Bounds on the magnetization of the Hubbard model on a chain with four-rings and four sites per cell at n = 1

Spin-½ electrons move on an infinite one-dimensional lattice with sites A, B, C and D in each cell. Each cell's bonds, with the far end's cell offset in brackets, are of five types:
  α: A–B, C–D
  β: A–C
  γ: B–D
  δ: A–B(1), D–C(1)
  ζ: B–D(1)
Coordination numbers are 3 for A and C, and 4 for B and D.

  H = −Σ_bonds t T_ij + Σ_sites (U/2) q_i²,

with T_ij = Σ_σ (c†_iσ c_jσ + h.c.) and q_i = n_i − 1. Here t = 1 and U = 6. There is n = 1 electron per site. Let m be twice the total Sᶻ per site, and e(m) the lowest energy per site at that m. How large can m be in a ground state, with and without a field term −b m?

Bounds are rounded outwards (lower ones down, upper ones up), and the lines' intercepts down. Percentages come from the printed numbers, and the percentage of saturation is rounded up.

Lower bounds come from Anderson's argument. In a symmetry-averaged state equivalent terms have equal means, so one cell of H − 2bSᶻ has the same mean as any cluster operator h with the same total coefficient for each type of term. That mean is at least the lowest level of h over all particle numbers, or the sum of these if several clusters share h. The equivalent sites are A ~ C and B ~ D. The coefficients are optimized on the sites A0 B0 B1 D1 (I) and A0 B0 C0 B1 (II), and then on A0 A1 B1 C1 D1 B2 D2, there with T_ij and S_i·S_j allowed on further pairs (S_i the spin at i), in 3 s a point. Sites are named by position, so B1 is site B of cell 1. Upper bounds are from matrix-product states of bond dimension up to 56. The gap between the two is given relative to the energy 0.598 that the lowest trial state gains over uncorrelated sites, filled at random so as to minimize just the on-site terms. These have energy 0.

At m = 1/4, with sites numbered from 1 as listed, the coefficients on four sites, at b = 0.23, round to
  h on I = −T_12 − T_34 − T_13 − T_24 + 1.21 q_1² + 1.9 q_2² + 1.9 q_3² + 1.4 q_4² − 0.18 Sᶻ_1 − 0.25 Sᶻ_2 − 0.25 Sᶻ_3 − 0.3 Sᶻ_4.
  h on II = −T_12 − T_13 − T_14 + 4.58 q_1² + 0.21 q_3² + 0.4 q_2² + 0.4 q_4² − 0.71 Sᶻ_1 − 0.03 Sᶻ_3 − 0.06 Sᶻ_2 − 0.06 Sᶻ_4.
With 0, 1, 2, … electrons the lowest levels are about 6.41, 2.66, −0.32, −1.57, −2.359, −1.57, −0.32, 2.66, 6.41 on I; 5.59, 0.07, −1.22, −1.52, −1.700, −1.52, −1.22, 0.07, 5.59 on II. The proved minima give e ≥ [−2.3589 − 1.7000 + 0.23]/4 ≥ −0.958. A separate certificate, not shown, has less rounded coefficients, and its own minima over all particle numbers give −0.957.

At m = 5/6, the coefficients on four sites, at b = 1.78, round to
  h on I = −1.11 T_12 − T_34 − 1.11 T_13 − T_24 + 2.13 q_1² + 1.56 q_2² + 1.56 q_3² + 2.11 q_4² − 2.86 Sᶻ_1 − 1.89 Sᶻ_2 − 1.89 Sᶻ_3 − 1.93 Sᶻ_4.
  h on II = −0.89 T_12 − T_13 − 0.89 T_14 + 3.38 q_1² + 0.49 q_3² + 0.38 q_2² + 0.39 q_4² − 3.23 Sᶻ_1 − 1.03 Sᶻ_3 − 0.7 Sᶻ_2 − 0.71 Sᶻ_4.
The levels are about 7.36, 2.26, −1.02, −3.52, −4.288, −3.52, −1.02, 2.26, 7.36 on I; 4.64, −0.90, −1.83, −2.57, −2.840, −2.57, −1.83, −0.90, 4.64 on II. The proved minima give e ≥ [−4.2883 − 2.8397 + 1.78 × 10/3]/4 ≥ −0.299. A separate certificate with less rounded coefficients gives −0.298.

The table's other lower bounds, including all those on 7 sites, come from separate certificates that are not shown. Unless stated otherwise, what follows uses the better lower bound in each row. Full polarization is m = 1. Each certificate holds at every m, as a line of slope b below e(m).
m | lower bound, 4 sites | lower bound, 7 sites | upper bound | gap | the better bound's line
0 | −0.997 | −0.778 | −0.598 | 30% | −0.778
1/4 | −0.957 | −0.722 | −0.545 | 30% | −0.833 + 0.443m
1/2 | −0.869 | −0.588 | −0.449 | 23% | −0.904 + 0.631m
2/3 | −0.595 | −0.467 | −0.350 | 20% | −1.026 + 0.838m
3/4 | −0.447 | −0.377 | −0.285 | 15% | −1.508 + 1.507m
5/6 | −0.298 | −0.252 | −0.202 | 8.4% | −1.508 + 1.507m
The fully polarized state is a single product state, with e(1) = 0 exactly.

Without a field, no line may lie above a trial energy at the ground state's m. Here the state with m = 0 reaches −0.598, so m ≤ (−0.598 + 0.904)/0.631 ≤ 0.49. That is 49% of saturation at most. The lattice is bipartite with equal sublattices and half filled, so by Lieb's theorem finite periodic samples of even length have singlet ground states. By convexity and spin reversal e(0) is the minimum, so full polarization costs at least 0.000 + 0.598 = 0.598 and at most 0.000 + 0.778 = 0.778 per site. To beat the state with m = 5/6, saturation needs b ≥ (0.000 + 0.202)/(1/6) ≥ 1.212.

In a field, m minimizes e − bm. A line a + sm and a trial value Φ of e − bm then require a + (s − b)m ≤ Φ.
  At b = 0.3 the state with m = 1/4 reaches −0.620, so m ≤ (−0.620 + 1.508)/(1.507 − 0.3) ≤ 0.74.
  At b = 0.6 the state with m = 2/3 reaches −0.750, so m ≤ (−0.750 + 1.508)/(1.507 − 0.6) ≤ 0.84.
  At b = 0.9 the state with m = 3/4 reaches −0.960, so m ≥ (−0.960 + 0.833)/(0.443 − 0.9) ≥ 0.27 and m ≤ (−0.960 + 1.508)/(1.507 − 0.9) ≤ 0.91.
  At b = 1.2 the state with m = 5/6 reaches −1.202, so m ≥ (−1.202 + 0.904)/(0.631 − 1.2) ≥ 0.52.

Convexity also brackets the field that holds a given m between chords (lower limits under 0.01 are left out):
  m = 1/4: b ≤ (−0.285 + 0.722)/0.5 ≤ 0.88
  m = 1/2: b ≥ (−0.588 + 0.598)/0.5 ≥ 0.02 and b ≤ (−0.202 + 0.588)/(1/3) ≤ 1.16
  m = 2/3: b ≥ (−0.467 + 0.598)/(2/3) ≥ 0.19 and b ≤ (0.000 + 0.467)/(1/3) ≤ 1.41
  m = 3/4: b ≥ (−0.377 + 0.545)/0.5 ≥ 0.33 and b ≤ (0.000 + 0.377)/0.25 ≤ 1.51
  m = 5/6: b ≥ (−0.252 + 0.449)/(1/3) ≥ 0.59 and b ≤ (0.000 + 0.252)/(1/6) ≤ 1.52